Ground state of a quantum graph with four independent loops and two Dirichlet ends

The wires are AB, AD, AE, BE, EO of length 1; BC, CD, CE, DE, AO of length 2. On each, the Hamiltonian is −d²/dx². At an end marked O, ψ = 0. At the vertices A to E, ψ is continuous and its outgoing slopes add up to zero. Bound the lowest level λ₁.

Bounds are rounded outwards (lower ones down, upper ones up), and the tabulated energies are rounded up. Gaps come from the printed bounds.

The total length is 15, and every point has two routes to O that share no wire, so rearrangement onto an interval gives λ₁ ≥ π²/225 ≥ 0.0438.

The torsion function w solves −w″ = 1. Its vertex values, named after the vertices, obey Σ(own − neighbour's)/ℓ = Σℓ/2, summed over a vertex's wires, of lengths ℓ:

7A − 2B − 2D − 2E = 5
−2A + 5B − C − 2E = 4
−B + 3C − D − E = 6
−2A − C + 4D − E = 5
−2A − 2B − C − D + 8E = 7

So (A, B, C, D, E) = (3282, 3661, 4235, 3899, 3057)/348.

wire | ℓ | w, with x from the first end | maximum | ∫w | ∫w²
AB | 1 | 547/58 + 553x/348 − x²/2 | 10.52 at B | 10.059 | 101.28
AD | 1 | 547/58 + 791x/348 − x²/2 | 11.20 at D | 10.401 | 108.44
AE | 1 | 547/58 − 17x/116 − x²/2 | 9.431 at A | 9.191 | 84.51
BC | 2 | 3661/348 + 635x/348 − x²/2 | 12.18 at x = 635/348 | 23.356 | 273.26
BE | 1 | 3661/348 − 215x/174 − x²/2 | 10.52 at B | 9.736 | 95.03
CD | 2 | 4235/348 + 15x/29 − x²/2 | 12.3033 at x = 15/29 | 24.040 | 289.17
CE | 2 | 4235/348 − 241x/348 − x²/2 | 12.17 at C | 627/29 | 235.68
DE | 2 | 3899/348 − 73x/348 − x²/2 | 11.20 at D | 599/29 | 214.34
AO | 2 | 547/58 − 431x/116 − x²/2 | 9.431 at A | 10.098 | 65.85
EO | 1 | 1019/116 − 961x/116 − x²/2 | 8.784 at E | 4.476 | 26.46

For a positive function, the least value of −w″/w is a lower bound (Barta), so λ₁ ≥ 1/max w ≥ 0.08127. As a trial state, w gives λ₁ ≤ ∫w/∫w² ≈ 143.63/1494.0, at most 0.09614.

A bound on λ₂ comes from the trace of the Green function. Between vertices it is the inverse R of the conductance matrix, and 348R has the lower triangle

A: 300
B: 246 385
C: 234 287 505
D: 258 251 301 433
E: 198 225 231 219 249

Setting ψ = 0 at all vertices lowers no level, and reduces Σ1/λₙ by T = Σℓ(Rᵤᵤ + Rᵤᵥ + Rᵥᵥ)/3 = (931 + 991 + 747 + 2354 + 859 + 2478 + 1970 + 1802 + 600 + 249)/1044 = 4327/348. It leaves the lowest levels π²/4 and π²/4. So 1/λ₁ ≤ T + 4/π², or λ₁ ≥ 0.07788, and 1/λ₂ ≤ T + 8/π² − 1/0.09614, or λ₂ ≥ 0.351.

The energy of w is 143.63/1494.0 ≈ 0.096138, and its variance is 15/1494.0 − 0.096138² ≈ 0.000798. Temple's bound is 0.096138 − 0.000798/(0.351 − 0.096138), so λ₁ ≥ 0.09300, above Barta's 0.08127. Each further step solves −v″ = w and replaces w by v. The table gives its energy and variance, and Temple's bound both with λ₂ ≥ 0.351 and with λ₂ ≥ 0.893, which an exact count of levels proves.

step | upper | variance | lower, with 0.351 | with 0.893 | smaller gap/upper | time so far
1 | 0.09614 | 0.000798 | 0.09300 | 0.09513 | 1.1% | <1 ms
2 | 0.0958046 | 2.29×10⁻⁶ | 0.0957956 | 0.0958017 | 0.0030% | 2 ms
3 | 0.095802152 | 2.1×10⁻⁸ | 0.095802069 | 0.095802125 | 2.8×10⁻⁵% | 3 ms